Antiferromagnetic spin-1 bosons on the zigzag chain at filling 1

Each site of the infinite zigzag chain (short bonds join i to i + 1, and long bonds i to i + 2) holds any number of spin-1 bosons, with Cartesian components a, b, c, total number n and total spin S. A site has 2 short bonds and 2 long bonds.
H = −Σ_short K_ij − ¼ Σ_long K_ij + Σ u_i, with K_ij = a_i†a_j + b_i†b_j + c_i†c_j + h.c. and u = 6n(n − 1) + 3(S² − 2n).
Bound e, the lowest energy per site at mean density ⟨n⟩ = 1.

Bounds and percentage ranges are rounded outwards (lower ends down, upper ends up). Gaps and other percentages come from the printed numbers.

Anderson's bound writes H as a sum of overlapping cluster Hamiltonians h, each at least its lowest level. Single bonds need no chemical potential here. Each h conserves N = Σ n, so small N can be diagonalized (levels at or near the minimum are rounded down, to certified floors). For the tail of large N, h is bounded by a sum of one-site floors, since ±K_ij ≤ n_i + n_j, and S² ≥ 0 gives u ≥ −12n + 6n².
A short bond has h = −K₁₂ + 0.4(u₁ + u₂). For N = 0…4 the lowest levels are 0, −1, −2.0001, −1.158, −0.685. For whole n the floor is 2.4n² − 5.8n ≥ 5n − 12 on each end, so h ≥ 5N − 24, which is at least 1 from N = 5 on.
A long bond has 1/4 times the h of a short bond.
So e ≥ −2.0001 − 0.5001 ≥ −2.501.

Trial states bound e from above. The best Gutzwiller product of one-site states that was found has probabilities P(0), P(1), … ≈ 0.247, 0.508, 0.243, 0.002, <0.001, … with a condensate amplitude of 0.73. From its unrounded amplitudes, on-site energy 0.165 and hopping −1.349 give e ≤ −1.184. Products of clusters of 2 sites, holding 1/2 of the short bonds, give −1.282. Matrix-product states of bond dimension 2, 4 and 8 give −1.277, −1.437 and −1.474.

In the table, a cluster's bonds first have equal weights within a class, each with its share of its ends. Then each u, n and bond gets its own weight. The chemical potential is optimized for every entry. Sectors up to the listed N are certified one by one, on symmetric states, which hold the lowest level by Perron–Frobenius. Gaps from the reweighted bounds to −1.474 are relative to T = 1.62, the size of the hopping energy in the matrix-product state.
clusters | sites | N ≤ | states in the largest sector | e ≥ (equal) | e ≥ (reweighted) | gap | seconds
bonds | 2, 2 | 11 | 2184 | −2.501 | −2.501 | 63% | 0.5
pairs of adjacent bonds of one class | 3, 3 | 8 | 6582 | −1.827 | −1.827 | 22% | 0.9
triangles | 3 | 8 | 6582 | −1.759 | −1.759 | 18% | 0.6
two triangles on one bond | 4 | 10 | 176484 | −1.767 | −1.729 | 16% | 34

Once averaged over the lattice's symmetries, a state has the same ⟨n⟩, ⟨u⟩ and ⟨K⟩ throughout each class, and reweighting exploits that. The optimum of the equally weighted two triangles on one bond has these uncertified averages:
part | averages | its best share of the class's u or K
α: 2 sites of degree 2 | ⟨n⟩ = 1.00, ⟨u⟩ = 0.105 | 0.28
β: 2 sites of degree 3 | ⟨n⟩ = 1.00, ⟨u⟩ = 0.150 | 0.72
2 short bonds α–β | ⟨K⟩ = 1.73 | 0.50
2 long bonds α–β | ⟨K⟩ = 1.25 | 1.00
1 short bond β–β | ⟨K⟩ = 1.30 | 0.50
After reweighting, ⟨u⟩ = 0.152 on sites, ⟨K⟩ = 1.54 on short bonds and ⟨K⟩ = 1.36 on long bonds. Leaving the weights of n, of u or of the bonds unoptimized gives −1.729, −1.733 or −1.765. With all weights free, also making equivalent sites agree on every P(n) up to n = 4 gives −1.728. At the reweighted optimum (−1.729) the 4-site cluster has N = 4, and P(n) ≈ 0.252, 0.499, 0.247, 0.002, <0.001, … on a site of degree 3, against 0.254, 0.495, 0.249, 0.002, <0.001, … in the matrix-product state. Thus −1.728 ≤ e ≤ −1.474, and the Gutzwiller bound is too high by 17% to 34% of T.

With the hopping scaled by s, using reweighted triangles:
s | e ≥ | Gutzwiller e ≤
1/4 | −0.411 | −0.266
1/2 | −0.842 | −0.552
3/4 | −1.292 | −0.857
5/4 | −2.243 | −1.532
3/2 | −2.741 | −1.902
2 | −3.775 | −2.706
As e is concave in s, the true hopping energy at s = 1 is at least (−3.775 + 1.474)/1 = −2.301 and at most (−1.474 + 0.411)/0.75 < −1.417.